Borromean windows of AAABC and its parts, in Morse wells

Particles move in the three-dimensional continuum at zero total momentum, with H = Σkᵢpᵢ² + gΣxᵢⱼ v(rᵢⱼ), p = −i∇ and v(r) = 2 exp(−2r) − exp(−r). Here k = ħ²/2m is 1 for A, 1/3 for B and 1/5 for C, and x is 1.5 for AA, 1 for AB, 0.9 for AC and 0.32 for BC. Like particles are bosons. For AAA, AAB, AAC, ABC, AAAB, AAAC, AABC and AAABC, numbered as written, bound the critical g above which H has negative spectrum. Which can be bound while none of their parts is?

Bounds are rounded outwards (lower ones down, upper ones up), which can only narrow a proved window. The table's ratios come from the printed bounds, and are also rounded outwards.

Counting nodes at zero energy shows that p² + gv first binds at g₀ ∈ [2.3818, 2.3819]. So a pair binds at g₀(kᵢ + kⱼ)/x, which is in [3.175, 3.176] for AA, [3.175, 3.176] for AB, [3.175, 3.176] for AC and [3.969, 3.970] for BC.
If the kinetic energy T is at least Σaᵢⱼpᵢⱼ², with each pᵢⱼ conjugate to rᵢⱼ, then H ≥ 0 for g ≤ g₀ min(a/x). The naive shares (kᵢ + kⱼ)/(number of bodies − 1) drop each pair's overall motion, and Hall and Post's (kᵢ + kⱼ)(mᵢ + mⱼ)/Σm do not. Better still, take a simplex with squared edges Dᵢⱼ, put (Dⱼₗ − Dᵢₗ)/2Dᵢⱼ of each spectator's pₗ into pᵢⱼ, match T whenever pᵢ = −pⱼ and the rest vanish, and tune D until a is nearly proportional to x. Shares and their equations are exact rationals, used unrounded, and decimals of a/x are rounded down. In the other direction, a trial state has negative energy above g = ⟨T⟩/⟨−Σxv⟩.

AAA. For AA, the naive a/x = 2/3 gives 1.587, and Hall and Post's 8/9 gives 2.117.

AAB. For AA and AB, the naive a/x = (2/3, 2/3) gives 1.587, and Hall and Post's (8/15, 16/15) gives only 1.270. Edges D₁₂ = 36 and D₁₃ = 29 give p₁₂ = (p₁ − p₂)/2 and p₁₃ = (p₁ − p₃)/2 − (7/58)p₂. Matching needs
a₁₂ + (648/841) a₁₃ = 2
(1/4) a₁₂ + (962/841) a₁₃ = 4/3
so T = (53/40) p₁₂² + (841/960) (p₁₃² + p₂₃²). Now a/x ≥ (0.8833, 0.8760), and nothing binds up to 2.086.

AAC. For AA and AC, the naive a/x = (2/3, 2/3) gives 1.587, and Hall and Post's (8/21, 8/7) gives only 0.907. Edges D₁₂ = 49 and D₁₃ = 37 give p₁₂ = (p₁ − p₂)/2 and p₁₃ = (p₁ − p₃)/2 − (6/37)p₂. Matching needs
a₁₂ + 0.8769 a₁₃ ≈ 2
(1/4) a₁₂ + 1.1141 a₁₃ ≈ 1.2
so T ≈ 1.314 p₁₂² + 0.7822 (p₁₃² + p₂₃²). Now a/x ≥ (0.8760, 0.8691), and nothing binds up to 2.070.

ABC. For AB, AC and BC, the naive a/x = (2/3, 2/3, 5/6) gives 1.587, and Hall and Post's (16/27, 8/9, 40/27) gives only 1.411. Edges D₁₂ = 54, D₁₃ = 50 and D₂₃ = 39 give p₁₂ = (p₁ − p₂)/2 − (11/108)p₃, p₁₃ = (p₁ − p₃)/2 − (3/20)p₂ and p₂₃ = (p₂ − p₃)/2 − (2/39)p₁. Matching needs
a₁₂ + 0.4225 a₁₃ + 0.3039 a₂₃ ≈ 1.333
0.3622 a₁₂ + a₁₃ + 0.2013 a₂₃ ≈ 1.2
0.1585 a₁₂ + 0.1225 a₁₃ + a₂₃ ≈ 0.5333
so T ≈ 0.9005 p₁₂² + 0.8153 p₁₃² + 0.2907 p₂₃². Now a/x ≥ (0.9005, 0.9058, 0.9084), and nothing binds up to 2.144.

AAAB. For AA and AB, the naive a/x = (4/9, 4/9) gives 1.058, and Hall and Post's (4/9, 8/9) gives 1.058. Edges D₁₂ = 34 and D₁₄ = 27 give p₁₂ = (p₁ − p₂)/2 and p₁₄ = (p₁ − p₄)/2 − (7/54)(p₂ + p₃). Matching needs
(3/2) a₁₂ + 0.7929 a₁₄ ≈ 2
(1/2) a₁₂ + 1.2743 a₁₄ ≈ 1.333
so T ≈ 0.9845 (p₁₂² + p₁₃² + p₂₃²) + 0.6600 (p₁₄² + p₂₄² + p₃₄²). Now a/x ≥ (0.6563, 0.6600), and nothing binds up to 1.563.

AAAC. For AA and AC, the naive a/x = (4/9, 4/9) gives 1.058, and Hall and Post's (1/3, 1) gives only 0.793. Edges D₁₂ = 27 and D₁₄ = 20 give p₁₂ = (p₁ − p₂)/2 and p₁₄ = (p₁ − p₄)/2 − (7/40)(p₂ + p₃). Matching needs
(3/2) a₁₂ + (729/800) a₁₄ = 2
(1/2) a₁₂ + (969/800) a₁₄ = 6/5
so T = (1772/1815) (p₁₂² + p₁₃² + p₂₃²) + (640/1089) (p₁₄² + p₂₄² + p₃₄²). Now a/x ≥ (0.6508, 0.6529), and nothing binds up to 1.550.

AABC. For AA, AB, AC and BC, the naive a/x = (4/9, 4/9, 4/9, 5/9) gives 1.058, and Hall and Post's (4/15, 8/15, 4/5, 4/3) gives only 0.635. Edges D₁₂ = 82, D₁₃ = 67, D₁₄ = 62 and D₃₄ = 46 give p₁₂ = (p₁ − p₂)/2, p₁₃ = (p₁ − p₃)/2 − (15/134)p₂ − (8/67)p₄, p₁₄ = (p₁ − p₄)/2 − (5/31)p₂ − (21/124)p₃ and p₃₄ = (p₃ − p₄)/2 − (5/92)(p₁ + p₂). Matching needs
a₁₂ + 0.7489 a₁₃ + 0.8746 a₁₄ ≈ 2
(1/4) a₁₂ + 1.1506 a₁₃ + 0.4481 a₁₄ + 0.3073 a₃₄ ≈ 1.333
(1/4) a₁₂ + 0.3837 a₁₃ + 1.1147 a₁₄ + 0.1986 a₃₄ ≈ 1.2
0.2897 a₁₃ + 0.2187 a₁₄ + a₃₄ ≈ 0.5333
so T ≈ 0.9927 p₁₂² + 0.6562 (p₁₃² + p₂₃²) + 0.5898 (p₁₄² + p₂₄²) + 0.2143 p₃₄². Now a/x ≥ (0.6617, 0.6562, 0.6553, 0.6695), and nothing binds up to 1.560.

AAABC. For AA, AB, AC and BC, the naive a/x = (1/3, 1/3, 1/3, 5/12) gives 0.793, and Hall and Post's (8/33, 16/33, 8/11, 40/33) gives only 0.577. Edges D₁₂ = 94, D₁₄ = 76, D₁₅ = 70 and D₄₅ = 51 give p₁₂ = (p₁ − p₂)/2, p₁₄ = (p₁ − p₄)/2 − (9/76)(p₂ + p₃) − (1/8)p₅, p₁₅ = (p₁ − p₅)/2 − (6/35)(p₂ + p₃) − (5/28)p₄ and p₄₅ = (p₄ − p₅)/2 − (1/17)(p₁ + p₂ + p₃). Matching needs
(3/2) a₁₂ + 0.7649 a₁₄ + 0.9016 a₁₅ ≈ 2
(1/2) a₁₂ + 1.2912 a₁₄ + 0.4606 a₁₅ + 0.3123 a₄₅ ≈ 1.333
(1/2) a₁₂ + 0.3907 a₁₄ + 1.2159 a₁₅ + 0.1946 a₄₅ ≈ 1.2
(27/64) a₁₄ + 0.3099 a₁₅ + a₄₅ ≈ 0.5333
so T ≈ 0.7858 (p₁₂² + p₁₃² + p₂₃²) + 0.5201 (p₁₄² + p₂₄² + p₃₄²) + 0.4697 (p₁₅² + p₂₅² + p₃₅²) + 0.1683 p₄₅². Now a/x ≥ (0.5238, 0.5200, 0.5219, 0.5260), and nothing binds up to 1.238.

Sums of correlated Gaussians (their number and time in brackets) give upper bounds. The last column is the critical g relative to the g at which one of the cluster's pairs first binds, so it is at most 1.
cluster | critical g ≥ | ≤, small basis | ≤, large basis | ratio
AAA | 2.117 | 2.532 (8, 0.5 s) | 2.526 (32, 5.8 s) | [0.666, 0.796]
AAB | 2.086 | 2.521 (8, 0.2 s) | 2.501 (32, 2.2 s) | [0.656, 0.788]
AAC | 2.070 | 2.502 (8, 0.2 s) | 2.483 (32, 1.7 s) | [0.651, 0.783]
ABC | 2.144 | 2.605 (8, 0.1 s) | 2.572 (32, 0.9 s) | [0.675, 0.811]
AAAB | 1.563 | 2.005 (6, 0.5 s) | 1.986 (28, 9.7 s) | [0.492, 0.626]
AAAC | 1.550 | 1.987 (6, 0.5 s) | 1.969 (28, 12 s) | [0.488, 0.621]
AABC | 1.560 | 2.005 (10, 0.5 s) | 1.986 (48, 14 s) | [0.491, 0.626]
AAABC | 1.238 | 1.638 (6, 0.9 s) | 1.624 (28, 19 s) | [0.389, 0.512]
AAA is bound with no bound part for 2.526 < g ≤ 3.175. AAB is bound with no bound part for 2.501 < g ≤ 3.175. AAC is bound with no bound part for 2.483 < g ≤ 3.175. ABC is bound with no bound part for 2.572 < g ≤ 3.175. AAAB is bound with no bound part for 1.986 < g ≤ 2.086. AAAC is bound with no bound part for 1.969 < g ≤ 2.070. AABC is bound with no bound part for 1.986 < g ≤ 2.070. AAABC has negative spectrum before any pair does, but AAAC is only excluded up to 1.550, so which of them binds first is undecided.